Ground-state bootstrap of three coupled Kerr oscillators with two-photon driving

Bosonic modes a, b and c have, with no cut-off on the number of quanta,
  H = a†²a² + 2a†a − 0.5(a†² + a²) + b†²b² + 2b†b − 0.5(b†² + b²) + c†²c² + 2c†c − 0.5(c†² + c²) − 0.25(a†²b + b†a²) − 0.25(b†²c + c†b²) − 0.25(a†²c + c†a²).
Bound its lowest eigenvalue E₀ on both sides.

Bounds, including derived ones, are rounded outwards (lower ones down, upper ones up). Widths and growth factors come from the printed numbers, and keep two significant digits.

Means are taken in a ground state, averaged over a → −a and complex conjugation, so they are real. The equations of motion are
  [a, H] = 2a†a² − 0.5a†b − 0.5a†c − a† + 2a
  [b, H] = 2b†b² − 0.25a² − 0.5b†c − b† + 2b
  [c, H] = 2c†c² − 0.25a² − 0.25b² − c† + 2c
Stationarity, ⟨[O, H]⟩ = 0, gives
  O = b: 2⟨b†b²⟩ − 0.25⟨a²⟩ − 0.5⟨c†b⟩ + ⟨b⟩ = 0
  O = c: 2⟨c†c²⟩ − 0.25⟨a²⟩ − 0.25⟨b²⟩ + ⟨c⟩ = 0
  O = a²: 4⟨a†a³⟩ − ⟨a†ab⟩ − ⟨a†ac⟩ + 6⟨a²⟩ − 2⟨a†a⟩ − 0.5⟨b⟩ − 0.5⟨c⟩ − 1 = 0
  O = b²: 4⟨b†b³⟩ − 0.5⟨a²b⟩ − ⟨b†bc⟩ + 6⟨b²⟩ − 2⟨b†b⟩ − 0.5⟨c⟩ − 1 = 0
  O = c²: 4⟨c†c³⟩ − 0.5⟨a²c⟩ − 0.5⟨b²c⟩ + 6⟨c²⟩ − 2⟨c†c⟩ − 1 = 0
No operator lowers the ground energy, so ⟨O†[H, O]⟩ ≥ 0:
  O = a: −2⟨a†²a²⟩ + 0.5⟨b†a²⟩ + 0.5⟨c†a²⟩ + ⟨a²⟩ − 2⟨a†a⟩ ≥ 0
  O = a†: 2⟨a†²a²⟩ − 0.5⟨b†a²⟩ − 0.5⟨c†a²⟩ − ⟨a²⟩ + 6⟨a†a⟩ + 2 ≥ 0
  O = b: −2⟨b†²b²⟩ + 0.25⟨b†a²⟩ + 0.5⟨c†b²⟩ + ⟨b²⟩ − 2⟨b†b⟩ ≥ 0
  O = b†: 2⟨b†²b²⟩ − 0.25⟨b†a²⟩ − 0.5⟨c†b²⟩ − ⟨b²⟩ + 6⟨b†b⟩ + 2 ≥ 0
  O = a†a: ⟨b†a²⟩ + ⟨c†a²⟩ + 2⟨a²⟩ ≥ 0
  O = a†b: 2⟨a†²b†a²b⟩ − 2⟨a†b†²ab²⟩ + 0.25⟨a†b†a³⟩ − 0.5⟨b†²a²b⟩ − 0.5⟨b†c†a²b⟩ + 0.5⟨a†c†ab²⟩ − ⟨b†a²b⟩ + ⟨a†ab²⟩ + 4⟨a†b†ab⟩ − 2⟨b†²b²⟩ + 0.25⟨b†a²⟩ + 0.5⟨c†b²⟩ + ⟨b²⟩ ≥ 0

For a short certificate, H equals −0.273 + Σ v†Gv, where the positive pivots of G's Gaussian elimination show that it is a sum of squares:
  v = (c², b², a², c, b, c†, b†, 1), G = [1, 0, 0, 0, 0, 0, 0, −0.184; 0, 1, 0, −0.25, 0, 0, 0, −0.167; 0, 0, 1, −0.25, −0.25, 0, 0, −0.157; 0, −0.25, −0.25, 1.9447, −0.002, −0.316, 0, −0.017; 0, 0, −0.25, −0.002, 1.9408, 0, −0.333, −0.009; 0, 0, 0, −0.316, 0, 0.0553, 0.002, 0.017; 0, 0, 0, 0, −0.333, 0.002, 0.0592, 0.009; −0.184, −0.167, −0.157, −0.017, −0.009, 0.017, 0.009, 0.0976], pivots ≈ 1.0, 1.0, 1.0, 1.8, 1.9, 3.6×10⁻⁴, 9.1×10⁻⁵, 0.0039
    v†Gv = a†²a² + b†²b² + c†²c² − 0.25(a†²b + b†a²) − 0.25(a†²c + c†a²) − 0.25(b†²c + c†b²) − 0.157(a†² + a²) − 0.5(b†² + b²) + 2b†b − 0.5(c†² + c²) + 2c†c + 0.2121
  v = (a, a†), G = [1.9391, −0.343; −0.343, 0.0609], pivots ≈ 1.9, 2.3×10⁻⁴
    v†Gv = −0.343(a†² + a²) + 2a†a + 0.0609
So E₀ ≥ −0.273.

By themselves, squares O†O with O above degree 2 add nothing, since their leading terms can't cancel. They count in the rows that impose both ⟨O†O⟩ ≥ 0 and ⟨O†[H, O]⟩ ≥ 0. The table has the least and greatest ⟨H⟩ that the constraints allow, for all O up to a degree, from exactly checked semidefinite duals. The width between them is relative to 0.261, the best upper bound's gain over the best coherent state, whose energy is about 0.

constraints | free moments | lower | upper | width | seconds
squares only | 64 | −0.2631 | none | — | 0.1
both, degree 2 | 123 | −0.2631 | −0.2521 | 0.042 | 0.8
both, degree 3 | 448 | −0.26131159 | −0.261301 | 4.1×10⁻⁵ | 54

A trial state with 18 oscillator states a mode gives E₀ ≤ −0.26131119. With constraints left out at degree 3, each bound's distance from the opposite end of the best interval, [−0.26131159, −0.26131119], grows by the factor in brackets:

restriction | lower | upper
O above degree 2 only annihilates | −0.26217 (×2100) | −0.2550 (×600)
O above degree 2 has at most one creation operator | −0.2613157 (×11) | −0.2566 (×440)
no O above degree 2 mixes modes | −0.261327 (×40) | −0.26119 (×11)
⟨O†[H, O]⟩ ≥ 0 only to degree 2, stationarity kept | −0.26131191 (×1.8) | −0.2574 (×370)
⟨O†O⟩ only to degree 2 | −0.2626 (×3200) | −0.26102 (×28)

With ⟨H⟩ at most the trial state's energy, the constraints bound other means, beside uncertified values.

mean of | certified at degree 3 | an optimum with squares only
a†a | [0.03168, 0.03170] | 0.032
b†b | [0.03187, 0.03188] | 0.033
c†c | [0.03281, 0.03282] | 0.033
a†²a² | [0.03292, 0.03293] | 0.033
a†² + a² | [0.35886, 0.35887] | 0.36
a†b†ab | [0.001394, 0.001398] | 0.0032

The vacuum gives E₀ ≤ 0. On the Fock states |0, 0, 0⟩, |0, 0, 1⟩, |0, 0, 2⟩, |0, 2, 0⟩, |2, 0, 0⟩,
  H = [0, 0, −0.5√2, −0.5√2, −0.5√2; 0, 2, 0, −0.25√2, −0.25√2; −0.5√2, 0, 6, 0, 0; −0.5√2, −0.25√2, 0, 6, 0; −0.5√2, −0.25√2, 0, 0, 6],
and the vector (1, 0.04, 0.11, 0.12, 0.12) gives E₀ ≤ −0.242. The ratio ⟨a†²a²⟩/⟨a†a⟩² is in [32.759, 32.812], so the quanta are bunched. The variance of i(a† − a) is in [0.7044, 0.7046], below the vacuum's 1. The covariance of a†a and b†b is positive, in [0.0003834, 0.0003884].